Lower bounds from smaller clusters, for charges (+5, −1, −1, −1, −2) of masses (10, 2, 2, 2, 1) in a plane

Five point charges move in a continuous plane, with H = Σ pᵢ²/2mᵢ + Σᵢ<ⱼ qᵢqⱼ/rᵢⱼ and ħ = 1. Particles 1 to 5 have charges +5, −1, −1, −1, −2 and masses 10, 2, 2, 2, 1. E is the bottom of the spectrum, at zero total momentum. No exclusion principle is imposed, as if identical particles were bosons or all had different internal states. Labels such as 12 name groups of particles. Bound E by splitting H.

Bounds are rounded outwards (lower ones down, upper ones up). Gaps, and percentages of them, come from the printed numbers.

If H is split into pieces, E is at least the sum of their ground energies. An attraction −g/r with kinetic energy νk²/2, where the momentum k is conjugate to the separation, has the ground energy −2g²/ν. An isolated pair has ν = 1/mᵢ + 1/mⱼ:
attracting pairs | g | ν | energy alone
12, 13, 14 | 5 | 0.6 | −250/3
15 | 10 | 1.1 | −181.8

Drop the repulsions (23, 24, 25, 34, 35, 45) and divide each particle's kinetic energy equally among its attractions. Rounded down, the pairs get ν₁₂ = ν₁₃ = ν₁₄ = 0.525; ν₁₅ = 1.025, so E ≥ −2[3 × 25/0.525 + 100/1.025] ≥ −480.84. Tuning the shares was found to gain under 1%.

At zero total momentum p₁ can be eliminated, and any combination Σcₙpₙ with cⱼ − cᵢ = 1 (and c₁ = 0) is conjugate to the separation of i and j. A semidefinite program picks
k₁₂ = p₂ + 0.08p₃ + 0.08p₄ + 0.05p₅, ν₁₂ = 0.585
k₁₃ = 0.08p₂ + p₃ + 0.08p₄ + 0.05p₅, ν₁₃ = 0.585
k₁₄ = 0.08p₂ + 0.08p₃ + p₄ + 0.05p₅, ν₁₄ = 0.585
k₁₅ = 0.06p₂ + 0.06p₃ + 0.06p₄ + p₅, ν₁₅ = 1.089
To three decimals, Σνk² is 0.596p₂² + 0.596p₃² + 0.596p₄² + 1.093p₅² + 0.203p₂·p₃ + 0.203p₂·p₄ + 0.199p₂·p₅ + 0.203p₃·p₄ + 0.199p₃·p₅ + 0.199p₄·p₅, and twice the kinetic energy is 0.6p₂² + 0.6p₃² + 0.6p₄² + 1.1p₅² + 0.2p₂·p₃ + 0.2p₂·p₄ + 0.2p₂·p₅ + 0.2p₃·p₄ + 0.2p₃·p₅ + 0.2p₄·p₅. Unrounded, the latter minus the former is positive semidefinite. So E ≥ −2[3 × 25/0.585 + 100/1.089] ≥ −440.07.

A triple can also keep part of a repulsion. Each takes a positive part of the kinetic form, which fixes its three ν (rounded here, with their shares of the isolated values; the rest of each is spent in triples that lack that pair). Its energy is at least inf (hφ)/φ for its Hamiltonian h and any φ > 0 (Barta). Here log φ is a polynomial of 255 terms in compactified distances, and Bernstein expansions verify the infimum. With optimized shares:
123 (and likewise 124, 134): potential −1.275/r₁₂ − 1.275/r₁₃ + 1/r₂₃, with ν₁₂ = 0.1603 (27%), ν₁₃ = 0.1603 (27%), ν₂₃ = 0.1985 (20%). Its pair 12 alone would have −20.28, and the triple is above −25.633.
125 (and likewise 135, 145): potential −2.45/r₁₂ − (10/3)/r₁₅ + 2/r₂₅, with ν₁₂ = 0.2778 (46%), ν₁₅ = 0.3666 (33%), ν₂₅ = 0.4792 (32%). Its pair 15 alone would have −60.62, and the triple is above −69.517.
So E ≥ −3 × 25.633 − 3 × 69.517 ≥ −285.45.

From above, 300 correlated Gaussians give E ≤ −277.39, in ball arithmetic. Relative to that energy:
pieces | E ≥ | gap | seconds
pairs, equal shares | −480.84 | 73% | –
pairs, mixed momenta | −440.07 | 59% | 0.02
triples | −285.45 | 2.9% | 61
Thus −285.45 ≤ E ≤ −277.39, from the row for triples. Triples close 95% of the gap that pairs leave.

The rest is uncertified. The triples' own trial energies add up to −283.22, so up to about 28% of their gap comes from bounding them, and the rest from the splitting. With the repulsions dropped, the best triples would give about −437. In the Gaussian state the repulsion is 39.0 (23, 24, 34) and 88.2 (25, 35, 45), or 78% of the pairs' gap of 162.68. Each triple's mean in that state exceeds its bound. The last column is the loss, relative to |E|, of the best splitting without that triple and its copies.
triple | mean | excess, over all copies | loss without it
123 (×3) | −24.617 | 3.048 | 15%
125 (×3) | −67.849 | 5.004 | 35%

The relaxations' optimal ⟨1/r⟩, beside the Gaussian state's:
pairs | coupling | pairs' optimum | triples' optimum | Gaussians
12, 13, 14 | −5 | 34.2 | 25 | 24.4
15 | −10 | 36.7 | 31 | 31.6
23, 24, 34 | +1 | dropped | 12 | 13.0
25, 35, 45 | +2 | dropped | 13 | 14.7